Lowest energy at 5/2 flux quanta per cell in a square lattice with plane group p4

A spinless charge in the infinite plane has H = (−i∇ − A)² + V, with

V = −0.1 C₁ − 0.05 C₂ − 0.05 C₃
C₁ = cos x + cos y
C₂ = cos 2x + cos 2y
C₃ = cos(2x + y) + cos(x − 2y)

Lengths are in units of a/2π and energies of (2πħ/a)²/2m, for a square of side a. Reciprocal vectors G = (h, j) have integer entries, and |G|² = h² + j². The field B = curl A is uniform, and B times the cell's area is 2π × 5/2. Bound the bottom E₀ of the spectrum.

Bounds are rounded outwards (lower ones down, upper ones up) unless marked ≈, and the factors exp(−X/2) and √(1 − exp(−X)) below are rounded up. Percentages come from the printed numbers.

The cell's area is 4π², so B ≈ 0.3978874, and without V the Landau levels are (2n + 1)B. Term by term, V ≥ v = −(0.1×2 + 0.05×2 + 0.05×2) = −0.4. Hence E₀ ≥ B + v ≥ −0.0022. By the diamagnetic inequality, E₀ is also at least its value with no field, which plane waves put above −0.0117. To mix the two, let K = (−i∇ − A)² ≥ B and write H = 0.8K + (0.2K + V). The bracket is at least the bottom of −0.2∇² + V, which plane waves put above −0.0661. So E₀ ≥ 0.8B − 0.0661 ≥ 0.2522, better than either.

Let P project on the lowest Landau level. It turns a wave exp(iG·r) into exp(−X/2) times a unitary, with X = |G|²/2B. These are the waves of V and V²:

wave | G² | sum of coefficients' sizes ≤ | X | exp(−X/2) ≤
C₁ | 1 | 2 | 1.257 | 0.534
C₂ | 4 | 2 | 5.0265 | 0.082
C₃ | 5 | 2 | 6.28 | 0.044
C₄ = cos x cos y | 2 | 1 | 2.513 | 0.285
C₅ = cos(2x − y) + cos(x + 2y) | 5 | 2 | 6.28 | 0.044
C₆ = cos 2x cos 2y | 8 | 1 | 10.1 | 0.007
C₇ = cos 3x + cos 3y | 9 | 2 | 11.3 | 0.004
C₈ = cos(3x + y) + cos(x − 3y) | 10 | 2 | 12.6 | 0.002
C₉ = cos(3x − y) + cos(x + 3y) | 10 | 2 | 12.6 | 0.002
C₁₀ = cos(3x − 2y) + cos(2x + 3y) | 13 | 2 | 16.3 | 0.001
C₁₁ = cos 4x + cos 4y | 16 | 2 | 20.1 | 0.001
C₁₂ = cos(4x + y) + cos(x − 4y) | 17 | 2 | 21.4 | 0.001
C₁₃ = cos(4x + 2y) + cos(2x − 4y) | 20 | 2 | 25.1 | 0.001

So ‖PVP‖ ≤ 0.2×0.534 + 0.1×0.082 + 0.1×0.044 = 0.1194. Each wave leaks out of the level with amplitude √(1 − exp(−X)), so the squared coupling to higher levels is at most (0.2×0.846 + 0.1×0.997 + 0.1×1)² ≤ 0.1361. It's also at most ‖PV²P‖, and
V² = 0.015 + 0.0075 C₁ + 0.01 C₂ + 0.005 C₃ + 0.03 C₄ + 0.0075 C₅ + 0.015 C₆ + 0.005 C₇ + 0.005 C₈ + 0.0025 C₉ + 0.0025 C₁₀ + 0.00125 C₁₁ + 0.0025 C₁₂ + 0.00125 C₁₃
makes that at most 0.015 + 0.015×0.534 + 0.02×0.082 + 0.01×0.044 + 0.03×0.285 + 0.015×0.044 + 0.015×0.007 + 0.01×0.004 + 0.01×0.002 + 0.005×0.002 + 0.005×0.001 + 0.0025×0.001 + 0.005×0.001 + 0.0025×0.001 ≤ 0.0345. The two blocks of H are at least B − 0.1194 ≥ 0.27848 and 3B + v ≥ 0.79366. The 2×2 matrix with that diagonal and squared coupling 0.0345 gives E₀ ≥ 0.2184, which is no improvement. From above, the level's Gaussian state damps each wave by exp(−X). Centred at (0, 0)π, where C₁ ≈ 2.00, C₂ ≈ 2.00 and C₃ ≈ 2.00, it gives E₀ ≤ 0.3402.

The unitaries for (1, 0) and (0, 1) commute up to exp(±2πi × 2/5), so they reduce to 5×5 clock and shift matrices, times phases exp(iθ₁) and exp(iθ₂). Now let P keep N levels. At each θ, Ritz's method gives an upper bound. Any E < (2N + 1)B + v is a lower one if no eigenvalue falls below it on subtracting [PV²P − (PVP)²]/[(2N + 1)B + v − E] (Schur). The best state's energy is stationary in θ, so a grid of half-spacing δ misses it by at most ½Σ|V(G)|(|h| + |j|)²δ² ≈ 0.750δ², an allowance that the lower bounds include.

N | (2N + 1)B + v | E₀ ≥ | E₀ ≤ | width/(B − E₀) | allowance for θ | time
1 | 0.79 | 0.2903 | 0.3239 | 41% | 0.00091 | 0.1 s
2 | 1.59 | 0.3096 | 0.3218 | 15% | 0.00010 | 0.3 s
4 | 3.18 | 0.3142 | 0.3171 | 3.5% | 1.1×10⁻⁵ | 0.5 s
8 | 6.36 | 0.31516 | 0.31539 | 0.28% | 1.1×10⁻⁵ | 1.2 s
20 | 15.91 | 0.315188 | 0.315200 | 0.015% | 1.1×10⁻⁵ | 5.5 s

So 0.315188 ≤ E₀ ≤ 0.315200, and the lattice lowers the energy by between 0.082687 and 0.082700. The lowest level's upper bound alone finds 89% of the proved 0.082687. At other fields:

flux quanta | B | E₀ | B − E₀
0 | 0 | [−0.0117, −0.0116] | [0.0116, 0.0117]
2 | 0.31831 | [0.2428, 0.2430] | [0.0753, 0.0756]
5/2 | 0.3978874 | [0.315188, 0.315200] | [0.082687, 0.082700]
6 | 0.95493 | [0.8063, 0.8065] | [0.1484, 0.1487]